Delsarte–Yudin bounds for 48 axes on ℝP⁶ with the Coulomb repulsion 1/r

N = 48 undirected axes in ℝ⁷ act as classical particles. Two at an angle θ have the distance r = sin θ. The energy E sums 1/r over all 1128 pairs, and E₀ is its minimum.

Bounds are rounded outwards (lower ones down, upper ones up). Gaps come from the printed bounds.

With t = cos²θ, a pair has f(t) = 1/(1 − t)^(1/2). The zonal polynomials of ℝP⁶ are P₁ = (7t − 1)/6, P₂ = (33t² − 18t + 1)/16, P₃ = (143t³ − 143t² + 33t − 1)/32, P₄ = (4199t⁴ − 6188t³ + 2730t² − 364t + 7)/384, … By the addition theorem, each structure factor S_k = 1 + (1/24) Σ_pairs P_k(t) is a sum of squares. For h = Σ c_k P_k,
E = 1152 c₀ − 24 h(1) + Σ_pairs (f − h) + 24 Σ_(k≥1) c_k S_k,
so E₀ ≥ 1152 c₀ − 24 h(1) if h ≤ f and c₁, c₂, … ≥ 0.

Where should h touch f? The uniform moments are ⟨t^j⟩ = 1/7, 1/21, 5/231, … If S₁ to S_m vanished, a particle's 47 partners would have Σ t^j = 48⟨t^j⟩ − 1 = 41/7, 9/7, 3/77, … up to j = m. Rule m, the Gauss or Radau quadrature for these sums, puts w partners at each root t of a polynomial. As f's derivatives are nonnegative, its Hermite interpolant there is an h ≤ f. Each has c_k ≥ 0, and proves E₀ ≥ 24 Σ w f. The last column is the rule's own 1 + Σ w P_(m+1)(t), which no real configuration can make negative. All entries are calculated from the unrounded t and w.
m | polynomial | t (w) | f(t) | lower bound | S_(m+1)
1 | 329t − 41 | 0.125 (47) | 1.069 | 1205.62 | −1.1
2 | t(41t − 9) | 0 (20.32), 0.220 (26.68) | 1.000, 1.132 | 1212.481 | 1.1
At m = 3, 55t² + 12t − 3 has a root outside (0, 1). Rule 2 has S₄ = 1.6, S₅ = 0.35, S₆ = 1.4, S₇ = 0.91, S₈ = 0.95, and nothing negative up to k = 14, so by duality those degrees add nothing.

For an explicit h of degree 2, round the nodes to 0, 0.2, 0.2 (doubled where h is tangent). Calculated unrounded and shown to 6 decimals, f's divided differences are
order 0: 1, 1.118034, 1.118034
order 1: 0.59017, 0.698771
order 2: 0.543006
h = 1 + 0.59017t + 0.543006t(t − 0.2)
= 1 + 0.481569t + 0.543006t²
= 1.094653 + 0.666646 P₁ + 0.263276 P₂.
Here f − h = t(t − 0.2)² f⁽³⁾(ξ)/6 ≥ 0, h(1) = 2.024575 and E₀ ≥ 1212.45.

The best of 1000 numerical descents has, numerically, 5 kinds of site (24 + 6 + 6 + 6 + 6), with t from 0 to 0.306. Its verified energy gives 1212.481 ≤ E₀ ≤ 1212.823. Random positions average 1245.84, so the correlation energy (the amount that the upper bound saves) is 33.02. Relative to the correlation energy, the gap is 22% at degree 1 and 1.0% at 2.

Of the remaining gap of 0.342, Σ (f − h) supplies 75.1% (all shares are uncertified, and from unrounded values). Here the trial's pairs are assigned to the relaxed optimum's nearest shell in t:
r | partners, relaxed | partners, trial | share of gap
0.883 | 26.7 | 24.88 | 43.5%
1.000 | 20.3 | 22.13 | 31.6%
The S_k supply 24.9%. Forbidding P_k at degree 2 adds the last column to the relative gap. A 0 means zero within the solvers' tolerance.
k | c_k | relaxed S_k | trial S_k | share of gap | loss
1 | 0.673 | 0 | 0.00012 | 0.6% | 256%
2 | 0.274 | 0 | 0.013 | 24.3% | 21%

No slack term can exceed the gap, so a ground state has every r ≥ 0.49 (by interval bounds on the last f − h; the trial's least is 0.833) and S₁ ≤ 0.342/(24c₁) ≤ 0.022.